BeB⁸⁺ at a bond length of 0.8: from a local energy fitted at a few configurations to a proof

An electron moves around two fixed nuclei on the z axis: A, of charge 5, at z = −0.4, and B, of charge 4, at z = 0.4. The boron nucleus is A, not B. The electron's distances are a from A and b from B. E is the ground-state energy. In atomic units, without the constant Coulomb energy between A and B,
  H = −∇²/2 + V, with V = −5/a − 4/b.
A large variational calculation gives E ≈ −17.8186 (computed), and the continuum starts at 0. The task is to prove a lower bound without a basis set.

Use the prolate spheroidal coordinates λ = 5(a + b)/4 and μ = 5(a − b)/4, and let p = λ² − μ², so that λ ≥ 1, −1 ≤ μ ≤ 1 and V = 5μ/(2p) − 45λ/(2p). The lowest state is unique and has no nodes, so it is a function of λ and μ. With Δ = ∇²,
  |∇λ|² = 25(λ² − 1)/(4p), |∇μ|² = 25(1 − μ²)/(4p), ∇λ·∇μ = 0, Δλ = 25λ/(2p), Δμ = −25μ/(2p).

The local energy of φ = exp(−S) is
  W = Hφ/φ = V + ΔS/2 − |∇S|²/2.
For any state ψ of this form, integration by parts gives ⟨ψ|H − W|ψ⟩ = ∫|∇ψ − ψ∇φ/φ|²/2 ≥ 0, so E ≥ inf W (Barta's inequality). Here S must be finite inside the region. It may have cusps, but no kink across a surface, which would add a delta function to W. It is easy to choose the coefficients that maximize the lowest W on a sample of configurations, but that proves nothing, since the optimum tends to push W down wherever it is not sampled. So minimize W numerically to find a counterexample, a simple configuration where W is lower, add it to the sample, and optimize again. The coefficients are rounded one at a time, optimizing the rest again. Rounding can lower W a little. The final bound is a round number just below inf W, and its gap to E comes from the printed numbers. Where W can diverge, the constraint is that its leading coefficient is not negative. Limits are for ε → 0⁺.

Take S = αλ + βμ + γ ln(3 − μ) + δμ⁶ + η ln(1 + λ), for which
  W = 5(5α − 18)λ/(4p) + 5(2 − 5β)μ/(4p) + 375δμ⁴(1 − μ²)/(4p) − 75δμ⁶/(2p) + 25ηλ/(4p(1 + λ)) − 25η(λ² − 1)/(8p(1 + λ)²) + 25γμ/(4p(3 − μ)) − 25γ(1 − μ²)/(8p(3 − μ)²) − 25(α + η/(1 + λ))²(λ² − 1)/(8p) − 25(1 − μ²)(β + 6δμ⁵ − γ/(3 − μ))²/(8p).
The last three terms of S were picked by scanning about 30 simple ones, with constants sized from the variational wave function. That scan already optimized S over all configurations, and proved E ≥ −18.23 with
  S = 2.413λ + 5.6μ + 14.3 ln(3 − μ) + 0.03μ⁶ − 0.51 ln(1 + λ).
Here the coefficients are found again from a sample, and the known optimum's gap to E sets how finely to round, and when to stop.

Begin with a sample of typical configurations, drawn at random from the variational wave function and moved to the nearest points of a coarse grid:
  λ = 1.5, μ = −1 (on the axis, 0.20 from A): W ≈ −29 + 7.5α + 5β − 1.25γ − 30δ + 2.5η − (1.768α + 0.7071η)²
  λ = 1.1, μ = −1 (on the axis, 0.040 from A): W ≈ −129.76 + 32.738α + 29.762β − 7.4405γ − 178.57δ + 14.881η − (1.7678α + 0.84179η)²
  λ = 2, μ = −1 (on the axis, 0.40 from A): W ≈ −15.83 + 4.167α + 2.083β − 0.5208γ − 12.5δ + 1.042η − (1.768α + 0.5893η)²
  λ = 1.25, μ = −1 (on the axis, 0.10 from A): W = −25α²/8 − 25αη/9 − 50η²/81 + 125α/9 + 100β/9 − 25γ/9 − 200δ/3 + 50η/9 − 490/9
  λ = 1.5, μ = −0.5 (0.40 from A): W ≈ −17.5 + 4.688α + 1.563β − 0.5421γ + 1.904δ + 1.563η − (1.398α + 0.559η)² − (1.083β − 0.3093γ − 0.203δ)²
  λ = 1.25, μ = 0 (in the midplane): W = −9α²/8 − αη − 2β² + 4βγ/3 − 2γ²/9 − 2η²/9 + 5α − 2γ/9 + 2η − 18
  λ = 1, μ = −0.5 (between A and B, 0.20 from A): W ≈ −31.667 + 8.3333α + 4.1667β − 1.4456γ + 5.0781δ + 4.1667η − (1.7678β − 0.50508γ − 0.33146δ)²
  λ = 1.1, μ = −0.5 (0.24 from A): W ≈ −27.083 + 7.1615α + 3.2552β − 1.1294γ + 3.9673δ + 3.2552η − (0.8268α + 0.39371η)² − (1.5625β − 0.44643γ − 0.29297δ)²
  λ = 2, μ = −0.5 (0.60 from A): W ≈ −12.33 + 3.333α + 0.8333β − 0.2891γ + 1.016δ + 0.8333η − (1.581α + 0.527η)² − (0.7906β − 0.2259γ − 0.1482δ)²
  λ = 1.5, μ = 0 (in the midplane): W ≈ −15 + 4.1667α − 0.15432γ + 1.3889η − (1.3176α + 0.52705η)² − (1.1785β − 0.39284γ)²
  λ = 1.5, μ = 1 (on the axis, 0.20 from B): W ≈ −25 + 7.5α − 5β + 2.5γ − 30δ + 2.5η − (1.768α + 0.7071η)²
The last five were added one at a time, because the fits to smaller samples overshot the computed E by too much.

Round 1. The best coefficients for the sample are about η = −0.77, δ = −2.6, γ = −67.6, β = −19.631 and α = 2.157, and the lowest W in it is then −14.29. That is above the computed E, so W must be lower somewhere else.
A counterexample is λ = 1, μ = 0.998 (between A and B, 0.00080 from B), where
  W ≈ −5006.26 + 1564.06α − 1560.94β + 778.909γ − 9179.33δ + 782.032η − (1.76777β − 0.883γ + 10.501δ)².
With these coefficients that is −385. Add it to the sample.

Round 2. The best coefficients for the sample are about η = −0.76, δ = −2.7, γ = −69.5, β = −20.22 and α = 2.162, and the lowest W in it is then −14.38. That is above the computed E, so W must be lower somewhere else.
A counterexample is λ = 1, μ = 0.98 (between A and B, 0.0080 from B), where
  W ≈ −506.31 + 157.83α − 154.67β + 75.804γ − 752.39δ + 78.914η − (1.7678β − 0.87513γ + 9.5875δ)².
With these coefficients that is −335. Add it to the sample.

Round 3. The best coefficients for the sample are about η = −0.68, δ = −3.1, γ = −68, β = −19.646 and α = 2.243, and the lowest W in it is then −15.53. That is above the computed E, so W must be lower somewhere else.
A counterexample is λ = 1, μ = 0.8 (between A and B, 0.080 from B), where
  W ≈ −56.94 + 17.36α − 13.89β + 5.667γ + 11.09δ + 8.681η − (1.768β − 0.8035γ + 3.476δ)².
With these coefficients that is −254. Add it to the sample.

Round 4. The best coefficients for the sample are about η = 1.3, δ = −0.13, γ = 12, β = 4.23 and α = 1.563, and the lowest W in it is then −17.56. That is above the computed E, so W must be lower somewhere else.
A counterexample is λ = 1, μ = −0.9 (between A and B, 0.040 from A), where
  W ≈ −130.3 + 32.89α + 29.61β − 7.797γ − 43.38δ + 16.45η − (1.768β − 0.4533γ − 6.263δ)².
With these coefficients that is −28.3. Add it to the sample.

Round 5. The best coefficients for the sample are about η = 2, δ = −0.058, γ = 11.3, β = 4.484 and α = 1.287, and the lowest W in it is then −17.96.
A counterexample is λ = 1.2, μ = −0.9 (0.12 from A), where
  W ≈ −46.43 + 11.9α + 8.929β − 2.351γ − 13.08δ + 4.96η − (1.477α + 0.6715η)² − (0.9708β − 0.2489γ − 3.44δ)².
With these coefficients that is −20.51. Add it to the sample.

Round 6. The best coefficients for the sample are about η = −0.54, δ = 0.021, γ = 14.6, β = 5.64 and α = 2.411, and the lowest W in it is then −18.03.
A counterexample is λ = 1, μ = −0.7 (between A and B, 0.12 from A), where
  W ≈ −47.549 + 12.255α + 8.5784β − 2.5468γ + 13.859δ + 6.1275η − (1.7678β − 0.47777γ − 1.7827δ)².
With these coefficients that is −18.57. Add it to the sample.

Round 7. The best coefficients for the sample are about η = −0.23, δ = 0.017, γ = 14, β = 5.48 and α = 2.29, and the lowest W in it is then −18.11.
A counterexample is λ = 1.2, μ = 0.8 (0.16 from B), where
  W ≈ −31.25 + 9.375α − 6.25β + 2.55γ + 4.992δ + 3.906η − (1.311α + 0.5959η)² − (1.186β − 0.539γ + 2.331δ)².
With these coefficients that is −18.37. Add it to the sample.

Round 8. The best coefficients for the sample are about η = −0.35, δ = 0.014, γ = 14.3, β = 5.54 and α = 2.356, and the lowest W in it is then −18.15.
A counterexample is λ = 1.3, μ = −0.7 (0.24 from A), where
  W ≈ −25.833 + 6.7708α + 3.6458β − 1.0824γ + 5.89δ + 2.6042η − (1.3405α + 0.58282η)² − (1.1524β − 0.31147γ − 1.1621δ)².
With these coefficients that is −18.38. Add it to the sample.

Round 9. The best coefficients for the sample are about η = −0.53, δ = 0.035, γ = 14.5, β = 5.681 and α = 2.42, and the lowest W in it is then −18.18.
A counterexample is λ = 1/ε + 1, μ = 0 (far away, in the midplane), where
  W → −25α²/8.
With these coefficients that is −18.30. Add it to the sample.

Round 10. The best coefficients for the sample are about η = −0.51, δ = 0.035, γ = 14.5, β = 5.682 and α = 2.41, and the lowest W in it is then −18.19.
A counterexample is λ = 1, μ = −0.6 (between A and B, 0.16 from A), where
  W ≈ −37.5 + 9.7656α + 5.8594β − 1.8687γ + 9.4163δ + 4.8828η − (1.7678β − 0.49105γ − 0.82477δ)².
With these coefficients that is −18.31. Add it to the sample.

Round 11. The best coefficients for the sample are about η = −0.51, δ = 0.03, γ = 14.3, β = 5.6 and α = 2.413, and the lowest W in it is then −18.20.
No configuration is much lower now. With S = 2.413λ + 5.6μ + 14.3 ln(3 − μ) + 0.03μ⁶ − 0.51 ln(1 + λ), the inequality W ≥ −18.23, with its denominators cleared, was verified rigorously for all configurations by Bernstein subdivision. That proves E ≥ −18.23, which leaves a gap of 0.41 to the computed E. This bound is the same as the one that the scan had already proved. Without rounding, the lowest W in the sample could reach −18.19 (computed). So no coefficients can give more than about that, and the rest of the gap needs more terms.